Lowest level of a polyomino of 16 squares with hard, free and attractive walls

A B · · · ·
· C · · · ·
· D E F · ·
G H I J K L
M N O P · ·

In the union of these 16 unit squares, a particle has the energy ∫|∇ψ|² + ∮αψ², so that ∂ψ/∂n + αψ = 0 on the boundary. Here α = −2 along the top of G and the bottom of A; α = 0 (free, or Neumann) along the left of GM, the right of BC and the right of P; and α = ∞ (hard, ψ = 0) on every other wall. Bound the lowest eigenvalue λ, in the continuum, and decide its sign. How does λ respond to a change of one wall?

Bounds are rounded outwards (lower ones down, upper ones up). Gaps come from the printed numbers.

Along a straight run of squares, the energy per unit probability is at least the lowest level of an interval with the same length and end coefficients.

direction | runs | length | α at the ends | level ≥
along x | AB | 2 | 0, ∞ | 0.616
along x | C | 1 | 0, ∞ | 2.467
along x | DEF | 3 | ∞, ∞ | 1.096
along x | GHIJKL | 6 | 0, ∞ | 0.068
along x | MNOP | 4 | 0, 0 | 0
along y | A | 1 | −2, ∞ | −3.668
along y | BCDHN | 5 | ∞, ∞ | 0.394
along y | EIO, FJP | 3 | ∞, ∞ | 1.096
along y | GM | 2 | −2, ∞ | −3.995
along y | K, L | 1 | ∞, ∞ | 9.869

No square's two runs are cheaper than M's, so slicing gives λ ≥ −3.995.

From above, try a piecewise bilinear ψ with these corner values:

0 0 0 · · · ·
0 0 0 · · · ·
· 0 0 0 0 · ·
8 0 0 0 0 0 0
1 1 0 0 0 0 0
0 0 0 0 0 · ·

Summed over A to P, ∫|∇ψ|² = (0 + 0 + 0 + 0 + 0 + 0 + 214 + 4 + 0 + 0 + 0 + 0 + 6 + 4 + 0 + 0)/6 = 38 and ∫ψ² = (0 + 0 + 0 + 0 + 0 + 0 + 316 + 4 + 0 + 0 + 0 + 0 + 12 + 4 + 0 + 0)/36 = 28/3. The integral of ψ² is 64/3 where α = −2. So λ ≤ −1/2 ≤ −0.5000.

Hersch's method gives each shared edge its own number p, and adds p∫ψ² over that edge to the energy on one side and −p∫ψ² on the other, which changes nothing in total. Each square then separates into intervals with these Robin coefficients at their ends (α at walls), and λ is at least the lowest square's level. The table gives each interval's two coefficients and its ground state, with rounded constants and coordinates measured within the square, and adds up the exact levels, each rounded down.

square | x ends: ground state | y ends: ground state | level ≥
A | (∞, −0.6): sin(1.05x) | (−2, ∞): sinh(1.92(1−y)) | 1.108 − 3.668 = −2.560
B | (0.6, 0): cos(0.705(1−x)) | (−1.9, ∞): sinh(1.80(1−y)) | 0.497 − 3.236 = −2.739
C | (∞, 0): sin(πx/2) | (−2.2, 1.9): cosh(2.20(1−y) + 1.3) | 2.467 − 4.858 = −2.391
D | (∞, 2.3): sin(2.35x) | (−2.8, 2.2): cosh(2.80(1−y) + 1.1) | 5.504 − 7.854 = −2.350
E | (−2.3, 1.9): cosh(2.30(1−x) + 1.2) | (0.3, ∞): sin(1.74(1−y)) | −5.311 + 3.032 = −2.279
F | (−1.9, ∞): sinh(1.80(1−x)) | (−0.8, ∞): sin(0.759(1−y)) | −3.236 + 0.576 = −2.660
G | (0, 2.4): cos(1.13x) | (1.8, −2): cosh(2.00y + 1.5) | 1.278 − 4.016 = −2.738
H | (−2.4, 1.5): cosh(2.41(1−x) + 0.73) | (1.9, 2.8): sin(1.81(1−y) + 0.57) | −5.804 + 3.268 = −2.536
I | (−1.5, 2): sinh(1.48(1−x) + 0.95) | (−0.1, −0.3): cosh(0.652y − 0.15) | −2.181 − 0.426 = −2.607
J | (−2, 3.5): sinh(1.98(1−x) + 0.64) | (0.7, 0.8): cos(1.15y − 0.55) | −3.917 + 1.328 = −2.589
K | (−3.5, 3.5): exp(−3.5x) | (∞, ∞): sin(πy) | −12.250 + 9.869 = −2.381
L | (−3.5, ∞): sinh(3.49(1−x)) | (∞, ∞): sin(πy) | −12.205 + 9.869 = −2.336
M | (0, 0.4): cos(0.593x) | (∞, −1.8): sinh(1.68y) | 0.351 − 2.819 = −2.468
N | (−0.4, 2.3): sin(0.768(1−x) + 0.32) | (∞, −1.9): sinh(1.80y) | 0.590 − 3.236 = −2.646
O | (−2.3, 1.8): cosh(2.31(1−x) + 1.0) | (∞, 0.1): sin(1.63y) | −5.316 + 2.663 = −2.653
P | (−1.8, 0): cosh(1.88(1−x)) | (∞, −0.7): sin(0.921y) | −3.554 + 0.847 = −2.707

Hence λ ≥ −2.739, set by B. Subdividing tightens this. Each row below uses the optimal p on its grid for the lower bound, and Rayleigh–Ritz with piecewise biquadratic functions for the upper one. The best trial state's kinetic energy is 5.14. Graded parts grow as 1:3:5:… from both ends.

parts per side | numbers p | functions | lower | upper | gap/kinetic energy | time
1 | 20 | 51 | −2.720 | −1.906 | 16% | 6 ms
2 equal | 104 | 233 | −2.603 | −2.100 | 9.8% | 30 ms
4 graded | 464 | 981 | −2.447 | −2.218 | 4.5% | 60 ms
8 graded | 1952 | 4013 | −2.364 | −2.263 | 2.0% | 0.3 s
16 graded | 8000 | 16221 | −2.323 | −2.280 | 0.84% | 1.0 s

The attraction pulls λ below zero, which the bilinear trial state is the first to prove.

With a single wall changed, the same two methods give these enclosures of λ, for seven of the 14 walls.

wall | α | lower | upper
top of G | −2 → 0 | 1.287 | 1.318
bottom of A | −2 → 0 | −2.336 | −2.275
right of P | 0 → ∞ | −2.336 | −2.275
left of GM | 0 → ∞ | 1.420 | 1.508
right of BC | 0 → ∞ | −2.336 | −2.275
left of CD | ∞ → 0 | −2.560 | −2.555
bottom of KL | ∞ → 0 | −2.336 | −2.275